5 to 32 fermions held together by an exponential well in two dimensions

N identical fermions move in the two-dimensional continuum at zero total momentum, with H = Σpᵢ²/2m + Σv(rᵢⱼ) over all pairs and v(r) = −12 exp(−r). Units are ħ = m = 1. They have two spin states. Bound the bottom E of the spectrum when these hold 3 + 2, 5 + 5, 7 + 7 or 16 + 16 particles.

Bounds are rounded outwards (lower ones down, upper ones up), with each boson energy in the summary rounded up. Gaps come from the printed numbers.

Pairs. At zero total momentum H is the sum over pairs of ap² + v with a = 2/N (Hall–Post), so an even pair is above that operator's lowest even level, and an odd pair above its lowest odd one (0 if there is none). Even pairs outnumber odd ones by at most Σ(column − row) over the Young diagram whose columns are the spin populations.
Stars. H is also half the sum, over each choice of a central particle, of the others moving independently around it in ap² + v with a = 1/(N − 1) (Lévy-Leblond). They must fill its levels by Pauli's rule. Let Fₙ be the sum of the lowest n states; labels such as 1p count the levels within a partial wave. A spin state with n particles then contributes [(N − n)Fₙ + nFₙ₋₁]/2.
Upper bounds come from determinants of oscillator orbitals, the lowest being exp(−r²/2s), filled in the order x, y, xx, xy, …. With Q quanta, their internal kinetic energy is (Q + (N − 1))/2s, and their potential energy is a sum of Talmi integrals Iₖ, the means of v in the densities r²ᵏ exp(−r²/2s). As v is concave in r², any tangent α + λr² lies above it, and that solvable problem bounds E from the same side (envelope theory).

N = 3 + 2. At a = 2/5 the even and odd levels are at least −6.350 and −3.473. The diagram gives −2, so at least 6 of the 10 pairs are odd, and E ≥ 4 × (−6.350) + 6 × (−3.473) ≥ −46.24. At a = 1/4 the lowest states are at or above −7.041 (1s) and −4.397 (1p ×2), so E ≥ F₃ + 3 F₂ + F₁ = 1 × (−15.835) + 3 × (−11.438) + 1 × (−7.041) ≥ −57.19. The determinant has Q = 3 and ⟨H⟩ = 3.5/s + (7/2)I₀ + (11/2)I₁ + I₂. At s = 0.183, I₀, I₁, … ≈ −7.2847, −5.5937, −4.5813, so ⟨H⟩ ≈ 19.13 − 60.84 and E ≤ −41.71. The tangent at r = 0.758 has α ≈ −7.7544 and λ ≈ 3.7093, so E ≤ 10α + 7√(10λ) ≤ −34.91.

N = 5 + 5. At a = 1/5 the even and odd levels are at least −7.346 and −4.819. The diagram gives −15, so at least 30 of the 45 pairs are odd, and E ≥ 15 × (−7.346) + 30 × (−4.819) ≥ −254.8. At a = 1/9 the lowest states are at or above −8.078 (1s), −5.862 (1p ×2), −4.627 (2s) and −4.243 (1d ×2), so E ≥ 5 F₅ + 5 F₄ = 5 × (−28.672) + 5 × (−24.429) ≥ −265.6. The determinant has Q = 12 and ⟨H⟩ = 10.5/s + (681/64)I₀ + (399/16)I₁ − (117/32)I₂ + (159/16)I₃ + (201/64)I₄. At s = 0.124, I₀, I₁, … ≈ −7.916, −6.365, −5.399, −4.706, −4.172, so ⟨H⟩ ≈ 84.7 − 283.1 and E ≤ −198.4. The tangent at r = 0.719 has α ≈ −7.949 and λ ≈ 4.066, so E ≤ 45α + 21√(20λ) ≤ −168.3.

N = 7 + 7. At a = 1/7 the even and odd levels are at least −7.778 and −5.429. The diagram gives −35, so at least 63 of the 91 pairs are odd, and E ≥ 28 × (−7.778) + 63 × (−5.429) ≥ −559.9. At a = 1/13 the lowest states are at or above −8.485 (1s), −6.460 (1p ×2), −5.291 (2s), −4.949 (1d ×2) and −4.135 (2p ×2), so E ≥ 7 F₇ + 7 F₆ = 7 × (−40.729) + 7 × (−36.594) ≥ −541.3. The determinant has Q = 22 and ⟨H⟩ = 17.5/s + ⟨V⟩. At s = 0.103, ⟨H⟩ ≈ 169.9 − 581.3 and E ≤ −411.4. The tangent at r = 0.705 has α ≈ −8.019 and λ ≈ 4.205, so E ≤ 91α + 35√(28λ) ≤ −349.9.

N = 16 + 16. At a = 1/16 the even and odd levels are at least −8.698 and −6.777. The diagram gives −224, so at least 360 of the 496 pairs are odd, and E ≥ 136 × (−8.698) + 360 × (−6.777) ≥ −3623. At a = 1/31 the lowest states are at or above −9.303 (1s), −7.692 (1p ×2), −6.706 (2s), −6.450 (1d ×2), −5.715 (2p ×2), −5.421 (1f ×2), −4.999 (3s), −4.842 (2d ×2), −4.543 (1g ×2) and −4.278 (3p ×2), so E ≥ 16 F₁₆ + 16 F₁₅ = 16 × (−94.612) + 16 × (−90.334) ≥ −2960. The determinant has Q = 90 and ⟨H⟩ = 60.5/s + ⟨V⟩. At s = 0.0661, ⟨H⟩ ≈ 915.3 − 3244.1 and E ≤ −2328. The tangent at r = 0.679 has α ≈ −8.152 and λ ≈ 4.481, so E ≤ 496α + 121√(64λ) ≤ −1994.

Summary. The first bound puts every pair in the even level. The gap is between the best lower bound and the upper one, relative to the size of the lower bound.
N | no Pauli rule | parity | stars | upper bound | gap
3 + 2 | −63.50 | −46.24 | −57.19 | −41.71 | 9.8% (parity)
5 + 5 | −330.6 | −254.8 | −265.6 | −198.4 | 22% (parity)
7 + 7 | −707.8 | −559.9 | −541.3 | −411.4 | 24% (stars)
16 + 16 | −4315 | −3623 | −2960 | −2328 | 21% (stars)
Subtracting the energy of a Gaussian state of as many bosons proves that antisymmetry costs at least −46.24 + 63.04 = 16.80 for N = 5, −254.8 + 329.1 = 74.3 for N = 10, −541.3 + 705.2 = 163.9 for N = 14 and −2960 + 4304 = 1344 for N = 32.